Three-index conditions on a few orbitals: triplet FeO₄²⁻, (12e, 10o)

The model geometry, chosen for the triplet, is Td, with these bond lengths in Å: each Fe–O 1.65. H is the Coulomb Hamiltonian of 12 electrons in the 10 natural orbitals of a ³A₂ CASSCF/cc-pVDZ solution, with 24 inner orbitals (11 a₁, 1 a₂, 6 b₁, 6 b₂) kept full. This finite model is defined by its integrals in double precision, and its lower bounds say nothing about the continuum.

Orbitals (C2v labels; main atomic weights):
1 (a₂): π(Fe–O1, Fe–O2); O1/O2 2p 72%, Fe 3d 19%
2 (a₁): nonbonding; O1/O2 2p 59%, O3/O4 2p 38%
3 (b₂): σ(Fe–O1, Fe–O2); Fe 3d 52%, O1/O2 2p 46%
4 (a₁): σ(Fe–O); Fe 3d 51%, O3/O4 2p 31%
5 (b₁): σ(Fe–O3, Fe–O4); Fe 3d 52%, O3/O4 2p 45%
6 (a₂): π*(Fe–O); Fe 3d 79%, O1/O2 2p 13%
7 (a₁): Fe 3d
8 (b₁): σ*(Fe–O3, Fe–O4); O3/O4 2p 52%, Fe 3d 40%
9 (a₁): σ*(Fe–O); Fe 3d 41%, O3/O4 2p 30%
10 (b₂): σ*(Fe–O1, Fe–O2); O1/O2 2p 51%, Fe 3d 41%

The determinant Φ with occupations |2222211000⟩ and unpaired spins up lies at −1561.3414 hartree. E is H's lowest triplet eigenvalue, in millihartree (mEh) from there, and −E will be called the correlation energy. On which orbitals must T1 and T2′ be imposed to mend the DQG lower bound?

Energy bounds are rounded outwards (lower ones down, upper ones up). The gaps and percentages that follow come from the printed numbers.

⟨H⟩ is linear in the one- and two-electron density matrices (the moments), so its minimum under conditions that every state obeys is a lower bound, here certified in interval arithmetic. The minimizing moments are called the optimum. With annihilators a, occupations n = a†a and their total N, ⟨B†B⟩ ≥ 0 for any linear combination B of monomials aa (D), a†a† (Q) or a†a (G). For aaa (T1) or a†aa (T2), the three-electron terms cancel in ⟨B†B + BB†⟩ ≥ 0. T2′ is ⟨B†B + CC†⟩ ≥ 0, where C is of type a†aa and B adds single annihilators to it. The moments are averaged over the triplet (Ψ's below, too), and obey the sum rules ⟨S²⟩ = 2 and ⟨X(N − 12)⟩ = 0 for X = 1 or a†a.

Full CI (5,220 ³A₂ functions) gives a state Ψ with the leading weights |2222211000⟩ 0.690, |2221111110⟩ 0.034, |2222011200⟩ 0.029, |2202211002⟩ 0.026, |2222111100⟩ 0.021, |2221211010⟩ 0.020 and occupations 1.974, 1.919, 1.835, 1.825, 1.819, 1.023, 1.000, 0.209, 0.202, 0.194. Ψ proves E ≤ −323.25 and is numerically exact, so a lower bound's gap to that is its own slack. DQG gives E ≥ −392.0 in 0.3 s, a gap of 68.75 mEh, or 21% of the correlation energy.

Restricted to k orbitals, T1 and T2′ are matrices with one row for each operator, or k(2k² − k + 1) spin-adapted rows. The DQG optimum, with (uncertified) occupations 1.962, 1.842, 1.803, 1.799, 1.792, 1.030, 1.069, 0.234, 0.234, 0.234, violates them by over 10⁻⁵ on 8 of the 45 pairs, 63 of the 120 triples and 177 of the 210 quadruples of orbitals. An eigenvalue is the least value of a condition's mean square over B with coefficients of norm 1. Each line below adds the conditions on one of the most violated sets to DQG, or on all sets of a size at once, as separate matrices.
orbitals | rows | lowest eigenvalue | E ≥ | DQG gap closed
{6,8} | 14 | −0.012 | −391.9 | 0.1%
{4,6} | 14 | −0.010 | −392.0 | 0%
{3,7,10} | 48 | −0.042 | −391.0 | 1.5%
{5,7,8} | 48 | −0.041 | −391.0 | 1.5%
{4,7,9} | 48 | −0.028 | −391.2 | 1.2%
{5,7,8,9} | 116 | −0.046 | −390.7 | 1.9%
{3,7,9,10} | 116 | −0.044 | −390.8 | 1.7%
{2,3,7,10} | 116 | −0.044 | −390.7 | 1.9%
{3,6,7,10} | 116 | −0.043 | −390.7 | 1.9%
all pairs | 630 | – | −391.9 | 0.1%
all triples | 5760 | – | −387.9 | 6.0%

Now grow the best of those quadruples, 2 [nonbonding], 3 [σ(Fe–O1, Fe–O2)], 7 [Fe 3d] and 10 [σ*(Fe–O1, Fe–O2)], by adding each time the orbital that exposes the lowest eigenvalue. The DQG optimum violates T1 on the set. Take B₁ = a₇↑a₃↓a₃↑, B₂ = a₁₀↓a₇↑a₃↑ and B₃ = a₁₀↑a₇↓a₃↑ (braces are anticommutators).
rounded mean of | Ψ | DQG
{B₁†, B₁} = n₃↑n₃↓n₇↑ + (1−n₃↑)(1−n₃↓)(1−n₇↑) = 1 − n₃↑ − n₃↓ − n₇↑ + n₃↑n₃↓ + n₃↑n₇↑ + n₃↓n₇↑ | 0.458 | 0.480
{B₂†, B₂} = n₃↑n₇↑n₁₀↓ + (1−n₃↑)(1−n₇↑)(1−n₁₀↓) | 0.033 | 0.029
{B₃†, B₃} = n₃↑n₇↓n₁₀↑ + (1−n₃↑)(1−n₇↓)(1−n₁₀↑) | 0.030 | 0.015
{B₁†, B₂} = −[n₃↑n₇↑ − (1−n₃↑)(1−n₇↑)]a†₃↓a₁₀↓ = (1 − n₃↑ − n₇↑)a†₃↓a₁₀↓ | −0.029 | −0.056
{B₁†, B₃} = [n₃↑ + (1−n₃↑)]a†₃↓a†₇↑a₁₀↑a₇↓ = a†₃↓a†₇↑a₁₀↑a₇↓ | 0.062 | 0.085
{B₂†, B₃} = [n₃↑ + (1−n₃↑)]a†₇↑a†₁₀↓a₁₀↑a₇↓ = a†₇↑a†₁₀↓a₁₀↑a₇↓ | −0.003 | 0.011
For B = B₁ + 2B₂ − 3B₃, the last column gives ⟨B†B + BB†⟩ = 0.480 + 4×0.029 + 9×0.015 − 4×0.056 − 6×0.085 − 12×0.011 = −0.135, against 0.408 in Ψ.
The DQG optimum violates T2′ on the set. Take B₁ = a†₇↓a₃↓a₃↑, B₂ = a†₇↓a₁₀↓a₃↑ and B₃ = a†₇↑a₁₀↑a₃↑.
rounded mean of | Ψ | DQG
{B₁†, B₁} = n₃↑n₃↓(1−n₇↓) + (1−n₃↑)(1−n₃↓)n₇↓ = n₇↓ + n₃↑n₃↓ − n₃↑n₇↓ − n₃↓n₇↓ | 0.458 | 0.420
{B₂†, B₂} = n₃↑(1−n₇↓)n₁₀↓ + (1−n₃↑)n₇↓(1−n₁₀↓) | 0.033 | 0.030
{B₃†, B₃} = n₃↑(1−n₇↑)n₁₀↑ + (1−n₃↑)n₇↑(1−n₁₀↑) | 0.030 | 0.016
{B₁†, B₂} = [n₃↑(1−n₇↓) − (1−n₃↑)n₇↓]a†₃↓a₁₀↓ = (n₃↑ − n₇↓)a†₃↓a₁₀↓ | 0.029 | 0.039
{B₁†, B₃} = [n₃↑ + (1−n₃↑)]a†₃↓a†₇↑a₁₀↑a₇↓ = a†₃↓a†₇↑a₁₀↑a₇↓ | 0.062 | 0.085
{B₂†, B₃} = −[n₃↑ + (1−n₃↑)]a†₇↑a†₁₀↓a₁₀↑a₇↓ = −a†₇↑a†₁₀↓a₁₀↑a₇↓ | 0.003 | −0.011
For B = B₁ − 2B₂ − 3B₃, the last column gives ⟨B†B + BB†⟩ = 0.420 + 4×0.030 + 9×0.016 − 4×0.039 − 6×0.085 − 12×0.011 = −0.114, against 0.408 in Ψ. With 116 rows on {2,3,7,10} (0.3 s), E ≥ −390.7: 1.9% of the DQG gap is closed.

Adding orbital 1, 4, 5, 6, 8 or 9 would expose an eigenvalue of −0.00041, −0.021, −0.0061, −0.025, −0.0066 or −0.021, so 6 [π*(Fe–O)] is next. The previous optimum violates T1 on the enlarged set. For B = a₁₀↑a₆↓a₆↑, {B†, B} = n₆↑n₆↓n₁₀↑ + (1−n₆↑)(1−n₆↓)(1−n₁₀↑) = 1 − n₆↑ − n₆↓ − n₁₀↑ + n₆↑n₆↓ + n₆↑n₁₀↑ + n₆↓n₁₀↑ has the mean 0.008 in Ψ, but −0.007 in that optimum.
The previous optimum violates T2′ on the enlarged set. Take B₁ = a†₆↓a₁₀↓a₁₀↑, B₂ = a†₆↓a₃↓a₃↑, B₃ = a†₆↓a₁₀↑a₃↓ and B₄ = a†₆↑a₁₀↑a₃↑.
rounded mean of | Ψ | optimum
{B₁†, B₁} = (1−n₆↓)n₁₀↑n₁₀↓ + n₆↓(1−n₁₀↑)(1−n₁₀↓) = n₆↓ − n₆↓n₁₀↑ − n₆↓n₁₀↓ + n₁₀↑n₁₀↓ | 0.4610 | 0.4858
{B₂†, B₂} = n₃↑n₃↓(1−n₆↓) + (1−n₃↑)(1−n₃↓)n₆↓ | 0.4538 | 0.4345
{B₃†, B₃} = n₃↓(1−n₆↓)n₁₀↑ + (1−n₃↓)n₆↓(1−n₁₀↑) | 0.0339 | 0.0345
{B₄†, B₄} = n₃↑(1−n₆↑)n₁₀↑ + (1−n₃↑)n₆↑(1−n₁₀↑) | 0.0300 | 0.0264
{B₁†, B₂} = [(1−n₆↓) + n₆↓]a†₁₀↑a†₁₀↓a₃↓a₃↑ = a†₁₀↑a†₁₀↓a₃↓a₃↑ | −0.1754 | −0.1939
{B₁†, B₃} = −[(1−n₆↓)n₁₀↑ − n₆↓(1−n₁₀↑)]a†₁₀↓a₃↓ = (n₆↓ − n₁₀↑)a†₁₀↓a₃↓ | −0.0302 | −0.0393
{B₁†, B₄} = −[n₁₀↑ + (1−n₁₀↑)]a†₆↑a†₁₀↓a₆↓a₃↑ = −a†₆↑a†₁₀↓a₆↓a₃↑ | −0.0604 | −0.0827
{B₂†, B₃} = −[n₃↓(1−n₆↓) − (1−n₃↓)n₆↓]a†₃↑a₁₀↑ = −(n₃↓ − n₆↓)a†₃↑a₁₀↑ | 0.0336 | 0.0417
{B₂†, B₄} = [n₃↑ + (1−n₃↑)]a†₃↓a†₆↑a₁₀↑a₆↓ = a†₃↓a†₆↑a₁₀↑a₆↓ | 0.0604 | 0.0827
{B₃†, B₄} = −[n₁₀↑ + (1−n₁₀↑)]a†₃↓a†₆↑a₆↓a₃↑ = −a†₃↓a†₆↑a₆↓a₃↑ | 0.0032 | −0.0063
For B = B₁ − B₂ + 3B₃ + 6B₄, the last column gives ⟨B†B + BB†⟩ = 0.4858 + 0.4345 + 9×0.0345 + 36×0.0264 + 2×0.1939 − 6×0.0393 − 12×0.0827 − 6×0.0417 − 12×0.0827 − 36×0.0063 = −0.1286, against 0.9335 in Ψ. With 230 rows on {2,3,6,7,10} (0.4 s), E ≥ −390.2: 2.6% of the DQG gap is closed.

Adding orbital 1, 4, 5, 8 or 9 would expose an eigenvalue of −0.010, −0.024, −0.014, −0.020 or −0.021, so 4 [σ(Fe–O)] is next. The previous optimum violates T1 on the enlarged set. Take B₁ = a₃↑a₂↓a₂↑, B₂ = a₄↓a₃↑a₂↑, B₃ = a₄↑a₃↑a₂↓ and B₄ = a₁₀↓a₁₀↑a₃↑.
rounded mean of | Ψ | optimum
{B₁†, B₁} = n₂↑n₂↓n₃↑ + (1−n₂↑)(1−n₂↓)(1−n₃↑) = 1 − n₂↑ − n₂↓ − n₃↑ + n₂↑n₂↓ + n₂↑n₃↑ + n₂↓n₃↑ | 0.8660 | 0.8288
{B₂†, B₂} = n₂↑n₃↑n₄↓ + (1−n₂↑)(1−n₃↑)(1−n₄↓) | 0.8202 | 0.7796
{B₃†, B₃} = n₂↓n₃↑n₄↑ + (1−n₂↓)(1−n₃↑)(1−n₄↑) | 0.8176 | 0.7761
{B₄†, B₄} = n₃↑n₁₀↑n₁₀↓ + (1−n₃↑)(1−n₁₀↑)(1−n₁₀↓) | 0.0174 | 0.0194
{B₁†, B₂} = −[n₂↑n₃↑ − (1−n₂↑)(1−n₃↑)]a†₂↓a₄↓ = (1 − n₂↑ − n₃↑)a†₂↓a₄↓ | 0.0110 | 0.0184
{B₁†, B₃} = [n₂↓n₃↑ − (1−n₂↓)(1−n₃↑)]a†₂↑a₄↑ = −(1 − n₂↓ − n₃↑)a†₂↑a₄↑ | −0.0013 | −0.0026
{B₁†, B₄} = [n₃↑ + (1−n₃↑)]a†₂↑a†₂↓a₁₀↓a₁₀↑ = a†₂↑a†₂↓a₁₀↓a₁₀↑ | −0.0775 | −0.1031
{B₂†, B₃} = [n₃↑ + (1−n₃↑)]a†₂↑a†₄↓a₄↑a₂↓ = a†₂↑a†₄↓a₄↑a₂↓ | −0.0068 | −0.0127
{B₂†, B₄} = −[n₃↑ + (1−n₃↑)]a†₂↑a†₄↓a₁₀↓a₁₀↑ = −a†₂↑a†₄↓a₁₀↓a₁₀↑ | −0.0483 | −0.0708
{B₃†, B₄} = −[n₃↑ + (1−n₃↑)]a†₂↓a†₄↑a₁₀↓a₁₀↑ = −a†₂↓a†₄↑a₁₀↓a₁₀↑ | 0.0483 | 0.0708
For B = B₁ + B₂ − B₃ + 8B₄, the last column gives ⟨B†B + BB†⟩ = 0.8288 + 0.7796 + 0.7761 + 64×0.0194 + 2×0.0184 + 2×0.0026 − 16×0.1031 + 2×0.0127 − 16×0.0708 − 16×0.0708 = −0.2217, against 0.8700 in Ψ.
The previous optimum violates T2′ on the enlarged set. For B = a†₄↓a₆↓a₆↑, {B†, B} = (1−n₄↓)n₆↑n₆↓ + n₄↓(1−n₆↑)(1−n₆↓) = n₄↓ − n₄↓n₆↑ − n₄↓n₆↓ + n₆↑n₆↓ has the mean 0.007 in Ψ, but −0.009 in that optimum. With 402 rows on {2,3,4,6,7,10} (0.5 s), E ≥ −388.3: 5.4% of the DQG gap is closed.

Adding orbital 1, 5, 8 or 9 would expose an eigenvalue of −0.013, −0.034, −0.024 or −0.046, so 9 [σ*(Fe–O)] is next. With 644 rows on {2,3,4,6,7,9,10} (0.9 s), E ≥ −379.5: 18% of the DQG gap is closed.

Adding orbital 1, 5 or 8 would expose an eigenvalue of −0.022, −0.039 or −0.033, so 5 [σ(Fe–O3, Fe–O4)] is next. With 968 rows on {2,3,4,5,6,7,9,10} (1.6 s), E ≥ −375.4: 24% of the DQG gap is closed.

Adding orbital 1 or 8 would expose an eigenvalue of −0.025 or −0.070, so 8 [σ*(Fe–O3, Fe–O4)] is next. With 1,386 rows on {2,3,4,5,6,7,8,9,10} (3.4 s), E ≥ −351.9: 58% of the DQG gap is closed.

Orbital 1 [π(Fe–O1, Fe–O2)] comes last. With 1,910 rows on {1,2,3,4,5,6,7,8,9,10} (7.4 s), E ≥ −332.65: 86% of the DQG gap is closed, and 9.40 mEh (2.9% of the correlation energy) is left.

So 9 of the 10 orbitals, with 73% of the rows, bring 68% of what all 10 gain.